Cutting a 12-site piece of the triangular lattice into fragments: lower bounds in the Hubbard model

The sites, with one orbital each, lie on a triangular grid:

 1   2
   3   4   5   6   7
         8   9  10
          11  12

The 21 nearest-neighbour bonds are 1–2–…–7, 8–9–10, 11–12, 1–3, 2–4, 4–8, 5–8, 5–9, 6–9, 6–10, 7–10, 8–11, 9–11, 9–12 and 10–12. The Hamiltonian is H = −t Σ hᵢⱼ + U Σ nᵢ↑nᵢ↓, where hᵢⱼ = Σσ (c†ᵢσ cⱼσ + h.c.) hops along a bond. Here t = 1 and U = 8, so energies are in units of t.

We bound E₀, the lowest energy of this finite lattice model with 11 electrons, using interacting pieces of at most four sites.

Bounds are rounded outwards (lower ones down, upper ones up), unless marked “about”. Gaps and percentages come from the printed numbers.

From above, the best determinant found gives −6.159 and a Lanczos vector of spin 1/2 over 731,808 determinants gives E₀ ≤ −7.826, with a hopping energy of −11.6. For a lower bound, put xᵢ = nᵢ − 1 and qᵢ = xᵢ²/2. Since Σxᵢ = −1, the on-site terms equal 8Σqᵢ − 4, and any multiple μ(Σxᵢ + 1) can be subtracted. If H is cut into pieces, E₀ is at least the sum of their lowest eigenvalues, each taken over all electron numbers N and spins S (Anderson's bound).

Start with the bonds. Each term is shared equally among those of the 21 pieces that contain it. Here μ = −4.2, which leaves a constant of 0.2. Like pieces share a row.

piece | how many | N, S | energy ≥
−h₁₂ + 4q₁ + (8/3)q₂ + 2.1x₁ + 1.4x₂ | 2 | 1, 1/2 | −1.084
−h₂₃ + (8/3)(q₂ + q₃) + 1.4(x₂ + x₃) | 2 | 2, 0 | −1.071
−h₂₄ + (8/3)q₂ + 2q₄ + 1.4x₂ + 1.05x₄ | 4 | 2, 0 | −1.158
−h₄₅ + 2(q₄ + q₅) + 1.05(x₄ + x₅) | 5 | 2, 0 | −1.237
−h₅₉ + 2q₅ + (4/3)q₉ + 1.05x₅ + 0.7x₉ | 4 | 2, 0 | −1.346
−h₆₇ + 2q₆ + 4q₇ + 1.05x₆ + 2.1x₇ | 2 | 1, 1/2 | −1.076
−h₉,₁₁ + (4/3)q₉ + (8/3)q₁₁ + 0.7x₉ + 1.4x₁₁ | 2 | 2, 0 | −1.279

So E₀ ≥ 0.2 − 2×1.084 − 2×1.071 − 4×1.158 − 5×1.237 − 4×1.346 − 2×1.076 − 2×1.279 = −25.021. The pieces' ground states disagree: ⟨q₂⟩ is 0.111 in {2, 3} but 0.246 in {1, 2} (the symmetry-averaged trial state has 0.035). Moving a little of a term to the piece where it contributes the higher energy raises the sum.

The next table tunes the shares, then adds a free-electron piece that spans the whole graph (its minimum is −Σ|one-electron levels|), and then lets overlapping pieces trade terms Sᵢ·Sⱼ, xᵢxⱼ and longer hops that cancel in the sum. Each entry has its own tuned μ.

pieces | how many | sites in each | equal | tuned | free piece | trades | gap/hopping energy | seconds
bonds | 21 | 2 | −24.98 | −24.66 | −15.85 | −15.85 | 69% | 1.7
connected triples | 39 | 3 | −17.56 | −12.59 | −12.31 | −12.15 | 37% | 10
triangles | 10 | 3 | −13.86 | −12.93 | −12.57 | −12.54 | 41% | 2.0
connected sets of four | 70 | 4 | −16.13 | −10.16 | −10.16 | −9.94 | 18% | 180
fused triangles (joined in pairs where they share a bond) | 9 | 4 | −11.32 | −10.20 | −10.20 | −10.06 | 19% | 2.9

For the connected sets of four, the three steps remove 72%, 0% and 3% of the equal shares' gap. Without the free piece, the tuned bonds do worse than simply dropping U, which gives about −18.44.

Here is a whole certificate on the fused triangles, with the shares from the column “tuned” rounded. Here μ = −1.2, which leaves a constant of −2.8. A piece's slack is its mean in the trial state less its bound.

piece | copies | N, S | energy ≥ | slack
−(h₁₂ + h₁₃ + h₂₃ + h₂₄ + h₃₄) + 8(q₁ + q₂ + q₃) + 1.85q₄ + 1.2(x₁ + x₂ + x₃) + 0.65x₄ | 1 | 3, 1/2 | −1.633 | 0.197
−(h₄₅ + h₄₈) − 0.65h₅₈ − 0.35(h₅₉ + h₈₉) + 6.15q₄ + 3.65q₅ + 4.3q₈ − 0.05q₉ + 0.55x₄ + 0.5x₅ + 0.65x₈ | 1 | 4, 0 | −1.271 | 0.692
−0.45h₅₆ − 0.25(h₅₈ + h₆₉) − 0.3h₅₉ − 0.1h₈₉ + 2.6q₅ + 1.6q₆ + 0.1q₈ + 1.25q₉ + 0.4x₅ + 0.25x₆ − 0.05x₈ + 0.15x₉ | 1 | 4, 0 | −0.548 | 0.224
−0.55h₅₆ − 0.3(h₅₉ + h₆,₁₀) − 0.4h₆₉ − 0.15h₉,₁₀ + 1.75q₅ + 3.1q₆ + 1.45q₉ + 0.2q₁₀ + 0.3x₅ + 0.5x₆ + 0.2x₉ − 0.05x₁₀ | 1 | 3, 1/2 | −0.710 | 0.244
−0.1(h₅₈ + h₈₉) − 0.05h₅₉ − 0.2h₈,₁₁ − 0.15h₉,₁₁ + 1.1q₈ + 0.55q₉ + 1.05q₁₁ + 0.2x₈ + 0.1x₉ + 0.25x₁₁ | 1 | 4, 0 | −0.247 | 0.096
−(h₆₇ + h₇,₁₀) − 0.3(h₆₉ + h₉,₁₀) − 0.6h₆,₁₀ + 3.3q₆ + 8q₇ − 0.1q₉ + 3.95q₁₀ + 0.45x₆ + 1.2x₇ + 0.65x₁₀ | 1 | 4, 0 | −1.159 | 0.413
−0.05h₆₉ − 0.1(h₆,₁₀ + h₉,₁₀) − 0.15h₉,₁₂ − 0.2h₁₀,₁₂ + 0.6q₉ + 1.25q₁₀ + 1.1q₁₂ + 0.1x₉ + 0.2x₁₀ + 0.25x₁₂ | 1 | 4, 0 | −0.224 | 0.105
−0.45h₈₉ − 0.8h₈,₁₁ − 0.6h₉,₁₁ − 0.25h₉,₁₂ − 0.5h₁₁,₁₂ + 2.5q₈ + 2.2q₉ + 6.4q₁₁ + 0.55q₁₂ + 0.4x₈ + 0.35x₉ + x₁₁ − 0.05x₁₂ | 1 | 3, 1/2 | −0.893 | 0.284
−0.45h₉,₁₀ − 0.25h₉,₁₁ − 0.6h₉,₁₂ − 0.8h₁₀,₁₂ − 0.5h₁₁,₁₂ + 2.1q₉ + 2.6q₁₀ + 0.55q₁₁ + 6.35q₁₂ + 0.3x₉ + 0.4x₁₀ − 0.05x₁₁ + x₁₂ | 1 | 3, 1/2 | −0.887 | 0.290

So E₀ ≥ −2.8 − 1.633 − 1.271 − 0.548 − 0.710 − 0.247 − 1.159 − 0.224 − 0.893 − 0.887 = −10.372. The slacks add up to 2.545, which is this certificate's gap up to rounding, and 27% of that lies in the piece on {4, 5, 8, 9}. The best entry in the table of all the cuts gives −9.94 ≤ E₀ ≤ −7.826.